Symmetry sectors of the t–J model on the complete bipartite graph of 2 + 3 sites

The bonds ⟨ij⟩ are 1–3, 1–4, 1–5, 2–3, 2–4, 2–5. N electrons, at most one to a site, hop with amplitude −t and interact by Σ J(Sᵢ·Sⱼ − nᵢnⱼ/4). Enclose the lowest eigenvalue E₀, and find its symmetry, for
  (a) N = 2; t = 1; J = 4
  (b) N = 2; t = 3; J = 4

The distance from E₀ to the levels of any other sector is rounded down.

(a) Label an empty site 0, and order the creation operators by site, ↑ before ↓. A symmetry relabels them, and reordering gives a sign. Take Sᶻ = 0, which every multiplet has. Split the 20 states by their signs under the site swap (1 2)(3 4), the site swap (1 2) and ↑ ↔ ↓. In a sector, the amplitudes of a few configurations fix the rest, and each row below gives Hψ at one of them.

Sector (+ + +), on ↑0↓00, ↑000↓, 00↑0↓: [[0, 0, 1], [0, 0, −2], [2, −2, 0]]. Each diagonal entry, less the sizes of the rest of its row, gives the start of a Gershgorin disc: −1, −2, −4. So no level is below −4.

Sector (+ + −), on ↑↓000, ↑0↓00, ↑000↓, 00↑↓0, 00↑0↓: [[0, −4, −2, 0, 0], [−1, −4, 0, −1, −1], [−1, 0, −4, 0, −2], [0, −4, 0, 0, 0], [0, −2, −2, 0, 0]]. Its characteristic polynomial is x⁵ + 8x⁴ − 64x² + 28x = x(x² + 4x − 14)(x² + 4x − 2). The factor x² + 4x − 14 first vanishes at −2 − 3√2 ≈ −6.24 and x² + 4x − 2 first vanishes at −2 − √6 ≈ −4.45. The lowest root is −2 − 3√2 ≈ −6.2426.

Sector (+ − +), on ↑0↓00: one level, 0.

Sector (+ − −), on ↑0↓00: one level, −4.

Sector (− + +), on ↑0↓00, 00↑↓0, 00↑0↓: [[0, 1, 1], [4, 0, 0], [2, 0, 0]]. Gershgorin's discs start at −2, −4, −2. So no level is below −4.

Sector (− + −), on ↑0↓00, 00↑0↓: [[−4, −1], [−2, 0]]. Gershgorin's discs start at −5, −2. So no level is below −5.

Sector (− − +), on ↑↓000, ↑0↓00, ↑000↓: [[0, −4, −2], [−1, 0, 0], [−1, 0, 0]]. Gershgorin's discs start at −6, −1, −1. So no level is below −6.

Sector (− − −), on ↑0↓00, ↑000↓: [[−4, 0], [0, −4]]. Gershgorin's discs start at −4, −4. So no level is below −4.

So E₀ = −2 − 3√2 ≈ −6.2426, in sector (+ + −). Every level of the other sectors is at least 0.24 higher. Under ↑ ↔ ↓, total spin S has the sign (−1)^(N/2 − S), and only S = 0 and 1 occur. The spin is 0.

(b) Split the 20 states by their signs under the site swap (1 2)(3 4), the site swap (1 2) and ↑ ↔ ↓.

Sector (+ + +), on ↑0↓00, ↑000↓, 00↑0↓: [[0, 0, 3], [0, 0, −6], [6, −6, 0]]. Gershgorin's discs start at −3, −6, −12. So no level is below −12.

Sector (+ + −), on ↑↓000, ↑0↓00, ↑000↓, 00↑↓0, 00↑0↓: [[0, −12, −6, 0, 0], [−3, −4, 0, −3, −3], [−3, 0, −4, 0, −6], [0, −12, 0, 0, 0], [0, −6, −6, 0, 0]]. Its polynomial is x⁵ + 8x⁴ − 128x³ − 576x² + 2268x = x(x² + 4x − 126)(x² + 4x − 18). The factor x² + 4x − 126 first vanishes at −2 − √130 ≈ −13.40 and x² + 4x − 18 first vanishes at −2 − √22 ≈ −6.69. The lowest root is −2 − √130 ≈ −13.4018.

Sector (+ − +), on ↑0↓00: one level, 0.

Sector (+ − −), on ↑0↓00: one level, −4.

Sector (− + +), on ↑0↓00, 00↑↓0, 00↑0↓: [[0, 3, 3], [12, 0, 0], [6, 0, 0]]. Gershgorin's discs start at −6, −12, −6. So no level is below −12.

Sector (− + −), on ↑0↓00, 00↑0↓: [[−4, −3], [−6, 0]]. Gershgorin's discs start at −7, −6. So no level is below −7.

Sector (− − +), on ↑↓000, ↑0↓00, ↑000↓: [[0, −12, −6], [−3, 0, 0], [−3, 0, 0]]. Its polynomial is x³ − 54x = x(x² − 54). The lowest root is −3√6 ≈ −7.3485.

Sector (− − −), on ↑0↓00, ↑000↓: [[−4, 0], [0, −4]]. Gershgorin's discs start at −4, −4. So no level is below −4.

So E₀ = −2 − √130 ≈ −13.4018, in sector (+ + −). Every level of the other sectors is at least 1.40 higher. The spin is 0.